Closed-walk bounds for the Γ-matrix Kitaev model on a five-coordinated trigonal net, K = (2, 3, 1)

Spins 3/2, each with five anticommuting Hermitian matrices Γ that square to 1, sit on an infinite five-coordinated trigonal net. Its 3D cell has six sites (A1 to A6), and A2(−1,0,0) is A2 shifted by (−1,0,0) cells. Each cell's 15 bonds form three symmetry classes:
class 1, K₁ = 2: A1–A2(−1,0,0), A1–A3, A2–A5, A3–A4, A4–A6(−1,0,0), A5–A6 (making hexagons)
class 2, K₂ = 3: A1–A6(0,1,0), A2–A4(0,0,1), A3–A5(−1,−1,1) (making dimers)
class 3, K₃ = 1: A1–A2, A1–A3(0,1,0), A2–A5(0,0,1), A3–A4(0,0,1), A4–A6, A5–A6(0,1,0) (making hexagons)
A site uses a different Γ for each of its bonds in H = Σ K ΓᵢΓⱼ. Bound the ground-state energy per site, e, without assuming a flux sector.

Bounds are rounded outwards (lower ones down, upper ones up), and any percentage after “over” down. Gaps come from the printed bounds.

Kitaev's mapping turns H into free Majorana fermions with conserved bond signs uᵢⱼ = −uⱼᵢ = ±1. For the best signs, e = −⟨|ε|⟩/2, averaged over the eigenvalues ε of Mᵢⱼ = iKuᵢⱼ. Row sums show |ε| ≤ 9. The moments μₙ = ⟨εⁿ⟩ count closed walks, and odd loops cancel against their reverses. Let w₁ be the mean product of iu around these loops, from −1 (π flux) to 1:
w₁: A1–A2–A4(0,0,1)–A3, six squares a cell
With ΣK² = 19 at A1,
  μ₂ = 19
  μ₄ = 607 + 48w₁
  μ₆ = 22903 + 4392w₁ + 2122v
where −1 ≤ v ≤ 1 averages the 38 further loops a cell that 6 steps can trace.

Cauchy–Schwarz gives e ≥ −√μ₂/2 ≥ −2.1795. An even polynomial that touches t = |ε| from above at 3 and 6 uses more:
  32076 + 6075t² − 108t⁴ + t⁶ − 26244t = (t − 3)²(t − 6)²(99 + 18t + t²) ≥ 0.
Averaging gives 26244⟨|ε|⟩ ≤ 104848 − 792w₁ + 2122v, which is at most 107762, at w₁ = −1 and v = 1. So e ≥ −53881/26244 > −2.0531.

For a trial sector, take u = 1 along each bond as listed, but −1 on A1–A2(−1,0,0), A4–A6(−1,0,0), A3–A5(−1,−1,1), A2–A5(0,0,1) and A3–A4(0,0,1), repeated in every cell. Then w₁ = −1, and this sector has μ₄ = 559 and μ₆ = 19481. Hölder's inequality gives e ≤ −√(μ₂³/μ₄)/2 ≤ −1.7514, and polynomials under |ε| of degree 8 and 32 give −1.9159 and −1.9933. An uncertified band sum is −1.9966.

Any even polynomial above |ε| on [0, 9] bounds e from below once every loop is given its worst flux. A linear program picks one of each degree, and Sturm's theorem checks it. The last two columns describe the uncertified optimum, and like the gap they use the loop relations.
degree | loop types | e ≥ | with loop relations | relative gap to −1.9933 | touches at t | w₁
2 | 0 | −2.1795 | −2.1795 | 9.3% | 4.4 | –
4 | 1 | −2.1110 | −2.1110 | 5.9% | 4.0, 9.0 | −1
6 | 9 | −2.0504 | −2.0304 | 1.9% | 2.8, 6.1 | −1
8 | 31 | −2.0458 | −2.0231 | 1.5% | 2.7, 5.9, 9.0 | −1
10 | 246 | −2.0457 | −2.0096 | 0.82% | 2.2, 5.0, 6.7 | −0.96
The 6304 loop relations at degree 10 are among the linear inequalities that follow when two loops' signs fix that of a third.

The best lower bound is the table's entry for degree 10 with loop relations, from a separate polynomial that isn't printed. So −2.0096 ≤ e ≤ −1.9933. At degree 10 with the loop relations, w₁ ≥ −0.13 would force e ≥ −1.9932, so over 56% of those squares have π flux.